29 free fermions in a floor plan of ten rectangles

· · · A B
· C D E ·
F G · · ·
H I · · ·
J · · · ·

The lettered columns are 2, 2, 2, 3 and 1 wide, and the rows, from the top, 2, 1, 1, 3 and 2 high. Spinless fermions fill the lowest 29 levels λₙ of the continuum −∇² in their union, which has hard walls. Bound each level and the total energy. What would spin change?

Bounds are rounded outwards (lower ones down, upper ones up). Gaps and percentages come from the printed bounds.

With area 35, the Li–Yau bound on the sum is 2π×29²/35 ≥ 150.9. Cutting the region into rectangles, and freeing each side that isn't entirely wall, lowers every level. A rectangle's levels are π² times the sum of (half-waves/length)² along x and y:

piece | size | hard on | levels/π²
AE | 3×3 | bottom, top | 0 + (1/3)² = 1/9; (1/3)² + (1/3)² = 2/9; 0 + (2/3)² = 4/9; (1/3)² + (2/3)² = 5/9; (2/3)² + (1/3)² = 5/9; (2/3)² + (2/3)² = 8/9; 0 + 1 = 1; (1/3)² + 1 = 10/9; 1 + (1/3)² = 10/9; too high: (2/3)² + 1 = 13/9
B | 1×2 | right, bottom, top | (1/2)² + (1/2)² = 1/2; too high: (1/2)² + 1 = 5/4
C | 2×1 | left, top | (1/4)² + (1/2)² = 5/16; (3/4)² + (1/2)² = 13/16; too high: (5/4)² + (1/2)² = 29/16
D | 2×1 | bottom, top | 0 + 1 = 1; too high: (1/2)² + 1 = 5/4
FGHI | 4×4 | left, right | (1/4)² + 0 = 1/16; (1/4)² + (1/4)² = 1/8; (1/2)² + 0 = 1/4; (1/4)² + (1/2)² = 5/16; (1/2)² + (1/4)² = 5/16; (1/2)² + (1/2)² = 1/2; (3/4)² + 0 = 9/16; (1/4)² + (3/4)² = 5/8; (3/4)² + (1/4)² = 5/8; (1/2)² + (3/4)² = 13/16; (3/4)² + (1/2)² = 13/16; 1 + 0 = 1; (1/4)² + 1 = 17/16; 1 + (1/4)² = 17/16; too high: (3/4)² + (3/4)² = 9/8
J | 2×2 | left, right, bottom | (1/2)² + (1/4)² = 5/16; (1/2)² + (3/4)² = 13/16; 1 + (1/4)² = 17/16; too high: 1 + (3/4)² = 25/16

Hard partitions raise every level:

piece | size | levels/π²
AE | 3×3 | (1/3)² + (1/3)² = 2/9; (1/3)² + (2/3)² = 5/9; (2/3)² + (1/3)² = 5/9; (2/3)² + (2/3)² = 8/9; (1/3)² + 1 = 10/9; 1 + (1/3)² = 10/9; (2/3)² + 1 = 13/9; 1 + (2/3)² = 13/9; too high: (1/3)² + (4/3)² = 17/9
B | 1×2 | 1 + (1/2)² = 5/4; too high: 1 + 1 = 2
CD | 4×1 | (1/4)² + 1 = 17/16; (1/2)² + 1 = 5/4; (3/4)² + 1 = 25/16; too high: 1 + 1 = 2
FGHI | 4×4 | (1/4)² + (1/4)² = 1/8; (1/4)² + (1/2)² = 5/16; (1/2)² + (1/4)² = 5/16; (1/2)² + (1/2)² = 1/2; (1/4)² + (3/4)² = 5/8; (3/4)² + (1/4)² = 5/8; (1/2)² + (3/4)² = 13/16; (3/4)² + (1/2)² = 13/16; (1/4)² + 1 = 17/16; 1 + (1/4)² = 17/16; (3/4)² + (3/4)² = 9/8; (1/2)² + 1 = 5/4; 1 + (1/2)² = 5/4; (3/4)² + 1 = 25/16; 1 + (3/4)² = 25/16; too high: (1/4)² + (5/4)² = 13/8
J | 2×2 | (1/2)² + (1/2)² = 1/2; (1/2)² + 1 = 5/4; 1 + (1/2)² = 5/4; too high: 1 + 1 = 2

Crouzeix–Raviart levels μₙ on triangles of diameter at most h give 1/λₙ ≤ 1/μₙ + (0.1893h)² (Liu). This proves λ₃₆ ≥ 16.6, which lets the Lehmann–Goerisch method turn 35 piecewise polynomial Ritz functions into lower bounds. Level by level, there are four lower bounds and two upper ones:

n | ≥ cut | ≥ enclosing 10×9 box | ≥ Liu | ≥ Lehmann | ≤ Ritz | ≤ partitioned
1 | 0.61 | 0.22 | 1.12 | 1.12977 | 1.12978 | 1.24
2 | 1.09 | 0.51 | 1.92 | 1.93419 | 1.93421 | 2.20
3 | 1.23 | 0.58 | 2.38 | 2.39777 | 2.39779 | 3.09
4 | 2.19 | 0.88 | 3.06 | 3.07297 | 3.07298 | 3.09
5 | 2.46 | 1.01 | 3.35 | 3.37842 | 3.37844 | 4.94
6 | 3.08 | 1.19 | 4.01 | 4.03973 | 4.03975 | 4.94
7 | 3.08 | 1.37 | 4.41 | 4.44389 | 4.44391 | 5.49
8 | 3.08 | 1.49 | 5.32 | 5.36421 | 5.36422 | 5.49
9 | 3.08 | 1.70 | 5.36 | 5.39475 | 5.39476 | 6.17
10 | 4.38 | 1.98 | 5.96 | 6.01406 | 6.01408 | 6.17
11 | 4.93 | 2.04 | 6.10 | 6.13955 | 6.13956 | 8.02
12 | 4.93 | 2.06 | 6.53 | 6.59576 | 6.59579 | 8.02
13 | 5.48 | 2.34 | 7.66 | 7.73995 | 7.73999 | 8.78
14 | 5.48 | 2.58 | 7.71 | 7.78244 | 7.78246 | 10.49
15 | 5.55 | 2.67 | 8.47 | 8.57181 | 8.57186 | 10.49
16 | 6.16 | 2.83 | 8.78 | 8.87503 | 8.87506 | 10.49
17 | 6.16 | 2.95 | 9.64 | 9.78500 | 9.78513 | 10.97
18 | 8.01 | 3.14 | 9.96 | 10.08038 | 10.08045 | 10.97
19 | 8.01 | 3.44 | 9.98 | 10.13661 | 10.13675 | 11.11
20 | 8.01 | 3.52 | 10.41 | 10.52465 | 10.52472 | 12.34
21 | 8.01 | 3.56 | 10.53 | 10.64990 | 10.64995 | 12.34
22 | 8.77 | 3.67 | 11.07 | 11.20530 | 11.20538 | 12.34
23 | 9.86 | 3.93 | 11.38 | 11.51609 | 11.51617 | 12.34
24 | 9.86 | 4.04 | 11.71 | 11.86027 | 11.86041 | 12.34
25 | 9.86 | 4.41 | 12.05 | 12.19947 | 12.19961 | 12.34
26 | 10.48 | 4.48 | 12.22 | 12.37395 | 12.37407 | 14.26
27 | 10.48 | 4.62 | 12.56 | 12.72836 | 12.72860 | 14.26
28 | 10.48 | 4.64 | 13.35 | 13.54203 | 13.54243 | 15.43
29 | 10.96 | 4.78 | 13.89 | 14.09000 | 14.09037 | 15.43

Below, bracketing sums the cut and partitioned columns, and the finer Liu row and the last row sum theirs. The other rows are separate runs. Rows with a polynomial degree use Lehmann–Goerisch and Ritz, on meshes that are plain or graded towards the re-entrant corners. Liu's totals are compared with the last upper bound.

method | size | total ≥ | total ≤ | gap/upper | time
bracketing | 6 and 5 pieces | 175 | 266 | 34% | –
Liu, h = 0.56 | 774 edges | 200.9 | – | 14% | 0.1 s
Liu, h = 0.14 | 12888 edges | 230.8 | – | 1.2% | 3.1 s
degree 2 | 231 functions | no bound, as Ritz value 35 is 18.01 | 243.7 | – | 20 ms
degree 3 | 550 functions | 226.2 | 234.5 | 3.5% | 70 ms
degree 3, graded | 1060 functions | 230.0 | 234.0 | 1.7% | 0.1 s
degree 5, graded | 4496 functions | 233.5663 | 233.5687 | 0.0010% | 0.8 s

With spin ½, the 29 particles can share orbitals.

up, down | lower | upper | share of the polarized energy
28, 1 | 220.60 | 220.61 | 94%
27, 2 | 208.99 | 209.00 | 89%
26, 3 | 198.66 | 198.67 | 85%
25, 4 | 189.36 | 189.37 | 81%
24, 5 | 180.54 | 180.55 | 77%
23, 6 | 172.72 | 172.73 | 74%
22, 7 | 165.65 | 165.66 | 71%
21, 8 | 159.81 | 159.82 | 68%
20, 9 | 154.55 | 154.56 | 66%
19, 10 | 150.04 | 150.05 | 64%
18, 11 | 146.04 | 146.05 | 63%
17, 12 | 142.56 | 142.57 | 61%
16, 13 | 140.51 | 140.52 | 60%
15, 14 | 139.42 | 139.43 | 60%